Finite-size gap criteria for a 6-state chain with a matrix-product ground state

On an infinite chain with the states |0⟩, |1⟩, |2⟩, |3⟩, |4⟩, |5⟩, Ω has amplitudes ⋯A(s₁)A(s₂)⋯, where
A(0) = [[0,0,0], [0,0,0], [0,1,0]]
A(1) = [[0,0,0], [1,0,0], [0,0,0]]
A(2) = [[0,2,0], [0,0,−1], [0,0,0]]
A(3) = [[0,1,0], [0,0,3], [0,0,0]]
A(4) = [[2,0,0], [0,−1,0], [0,0,0]]
A(5) = [[2,0,0], [0,−1,0], [0,0,2]]
In H = Σhᵢ, each h projects 2 adjacent sites on the kernel of their density matrix in Ω. Bound the bulk gap Δ.

All bounds are rounded outwards (lower ones down, upper ones up). The factor after “at least” comes from the printed bounds, and is rounded down.

The entries of A(s₁)A(s₂) give the 2-site states that occur in Ω:
(1,1): 2|21⟩ + |31⟩ + 4|44⟩ + 4|45⟩ + 4|54⟩ + 4|55⟩
(1,2): −2|24⟩ − 2|25⟩ − |34⟩ − |35⟩ + 4|42⟩ + 2|43⟩ + 4|52⟩ + 2|53⟩
(1,3): −2|22⟩ + 6|23⟩ − |32⟩ + 3|33⟩
(2,1): 2|14⟩ + 2|15⟩ − |41⟩ − |51⟩
(2,2): 2|12⟩ + |13⟩ − |20⟩ + 3|30⟩ + |44⟩ + |45⟩ + |54⟩ + |55⟩
(2,3): −2|25⟩ + 6|35⟩ + |42⟩ − 3|43⟩ + |52⟩ − 3|53⟩
(3,1): |01⟩
(3,2): −|04⟩ − |05⟩ + 2|50⟩
(3,3): −|02⟩ + 3|03⟩ + 4|55⟩
They span 9 of 36 dimensions. Products of length 2 span all 3×3 matrices and 3 sites have exactly 9 zero-energy states. So on any longer stretch those differ only by their end indices, and Ω is the infinite chain's only one. The range of h is the orthogonal complement, spanned by these vectors:
|00⟩; |10⟩; |11⟩; |40⟩
|13⟩ + |20⟩; |44⟩ − |45⟩; |44⟩ − |54⟩; |12⟩ − |13⟩ + |20⟩; |12⟩ + |13⟩ − |30⟩; |02⟩ − |03⟩ − |44⟩ + |55⟩; |21⟩ − 2|31⟩; |13⟩ + 2|21⟩ − |44⟩; 2|02⟩ + 2|03⟩ + |44⟩ − |55⟩
|04⟩ − |05⟩; |04⟩ + |05⟩ + |50⟩
|14⟩ − |15⟩; |41⟩ − |51⟩; |14⟩ + |41⟩ + |51⟩
|22⟩ + |32⟩ + |33⟩; |22⟩ + |23⟩ + |32⟩ − |33⟩; |22⟩ − 2|32⟩
|42⟩ − |52⟩; |43⟩ − |53⟩; |24⟩ + |34⟩ + |35⟩ + |43⟩ + |53⟩; |24⟩ − 2|34⟩; |24⟩ − 2|25⟩ − |42⟩ + |43⟩; |24⟩ + |25⟩ + |34⟩ − |35⟩ + |42⟩ − |43⟩ + |52⟩ − |53⟩

H² is H plus anticommutators, and only those of overlapping terms can be negative. Projectors obey {h₁,h₂} ≥ −c(h₁ + h₂), where c² is the largest eigenvalue x < 1 of h₁h₂. Its distinct blocks with such an x above 0:
On the 48 states connected to |002⟩ h₁ and h₂ have ranks 36 and 36; x = 0.6332
On the 5 states connected to |004⟩ h₁ and h₂ have ranks 4 and 4; (9x − 1)(x − 1)³ = 0; x = 1/9
On the 5 states connected to |014⟩ h₁ and h₂ have ranks 2 and 3; (15x − 8)(x − 1) = 0; x = 8/15
On the 48 states connected to |022⟩ h₁ and h₂ have ranks 36 and 36; x = 0.6335
On the 56 states connected to |024⟩ h₁ and h₂ have ranks 42 and 42; x = 0.5775
On the 6 states connected to |104⟩ h₁ and h₂ have ranks 5 and 5; (15x − 4)(x − 1)⁴ = 0; x = 4/15
On the 6 states connected to |114⟩ h₁ and h₂ have ranks 5 and 5; (25x − 4)(x − 1)⁴ = 0; x = 4/25
On the 8 states connected to |222⟩ h₁ and h₂ have ranks 6 and 6; (50x − 1)(x − 1)⁴ = 0; x = 1/50
On the 24 states connected to |224⟩ h₁ and h₂ have ranks 18 and 18; x = 0.5382
So c ≤ 0.796: H² ≥ (1 − 2c)H has coefficient −0.592 and fails.

Finite-size criteria. Let εₘ be the least nonzero level of m consecutive terms. Here ε₃ ≥ 0.1172, so for weights wⱼ the translates of (Σwⱼhⱼ)² sum to at least ε₃(Σwⱼ)²H/3, by Cauchy–Schwarz. That sum counts the products of terms n apart with weight qₙ = Σwⱼwⱼ₊ₙ. Compared with q₁H², it lacks only products of commuting terms, which are ≥ 0, and h² = h bounds its excess.
Knabe's flat weights: w = (1, 1, 1), q = (3, 2, 1), so 2H² + H ≥ (3²/3)·0.1172H, which is empty unless ε₃ > 1/3.
Gosset and Mozgunov's j(m + 1 − j): w = (3, 4, 3), q = (34, 24, 9), so 24H² + 10H ≥ (10²/3)·0.1172H, which is empty unless ε₃ > 3/10.

The transfer map E(X) = ΣA(s)XA(s)ᵀ is [[8,5,0], [1,2,10], [0,1,4]] on X₁₁,X₂₂,X₃₃, [[−4,1], [0,−2]] on X₁₂,X₂₃ (likewise transposed) and 4 on X₁₃ (likewise transposed). From (x + 4)²(x + 2)²(x − 4)²(x − 9)(x² − 5x − 4) = 0 its top eigenvalue is λ = 9, with left eigenvector L = diag(1, 1, 2) and right R = diag(25, 5, 1). The next in modulus is 5.70, so the correlation length is 2.19.

One site has density matrix [[10,0,0,0,0,0], [0,25,0,0,0,0], [0,0,21,7,0,0], [0,0,7,14,0,0], [0,0,0,0,105,105], [0,0,0,0,105,113]]/288. A single mode Σₓe^(ikx)(Oₓ − ⟨O⟩)Ω is orthogonal to Ω, so Δ is at most its energy f/S, where f and S are the Fourier sums over all x of ⟨O₀†HOₓ⟩ and of the connected Cₓ = ⟨O₀†Oₓ⟩. Cₓ and S come from unrounded values. The 9 best distinct bounds from the |s⟩⟨t|, with k the best multiple of π/2 or π/3 for each O:
O | ⟨O⟩ | C₀, C₁, C₂ | f | k | S | Δ ≤
|0⟩⟨0| | 5/144 | 0.0335, −25/20736, 0.00308 | 0.0212 − (5/486) cos k | 0 | 0.0464 | 0.236
|1⟩⟨4| | 0 | 35/96, −25/1296, 25/2916 | 0.3992 + 0.2085 cos k | π | 125/288 | 0.440
|1⟩⟨5| | 0 | 113/288, −25/1296, 25/2916 | 0.4485 + 0.2134 cos k | π | 133/288 | 0.510
|2⟩⟨4| | 0 | 35/96, −5/324, 5/729 | 0.42414 + 0.20398 cos k | π | 121/288 | 0.525
|2⟩⟨5| | 0 | 113/288, −7/432, 13/1944 | 0.472 + 0.207 cos k | π | 0.448 | 0.592
|3⟩⟨3| | 7/144 | 0.0462, 23/20736, 0.00210 | 0.04853 − 0.01636 cos k | 0 | 0.05935 | 0.543
|4⟩⟨1| | 0 | 25/288, −25/1296, 25/2916 | 0.1094 + 0.003233 cos k | π | 5/32 | 0.680
|5⟩⟨1| | 0 | 25/288, −25/1296, 25/2916 | 0.1067 + 0.005202 cos k | π | 5/32 | 0.650
|5⟩⟨2| | 0 | 7/96, −7/432, 13/1944 | 0.0894 + 0.00313 cos k | π | 433/3360 | 0.670
Optimizing a plane wave of one tensor B that replaces the A's on 1, 2 sites (45, 270 parameters, 0.2 s) gives Δ ≤ 0.0665, 0.0541 at k = 0.

The lower bounds from each length follow, but no length makes a finite-size criterion positive. A semidefinite program also looks for a γ for which H² − γH splits into positive m-term pieces and positive distant products, so Δ ≥ γ.
m | largest matrix | εₘ ≥ | unknowns in the program | γ | seconds
2 | 56 | 0.2040 | 85 | fails (≈ −0.54) | 0.2
3 | 304 | 0.1172 | – | not run | 0.2

So Δ ≤ 0.0541, and none of these lower bounds is positive. The level ε₃ exceeds Δ by a factor of at least 2.1.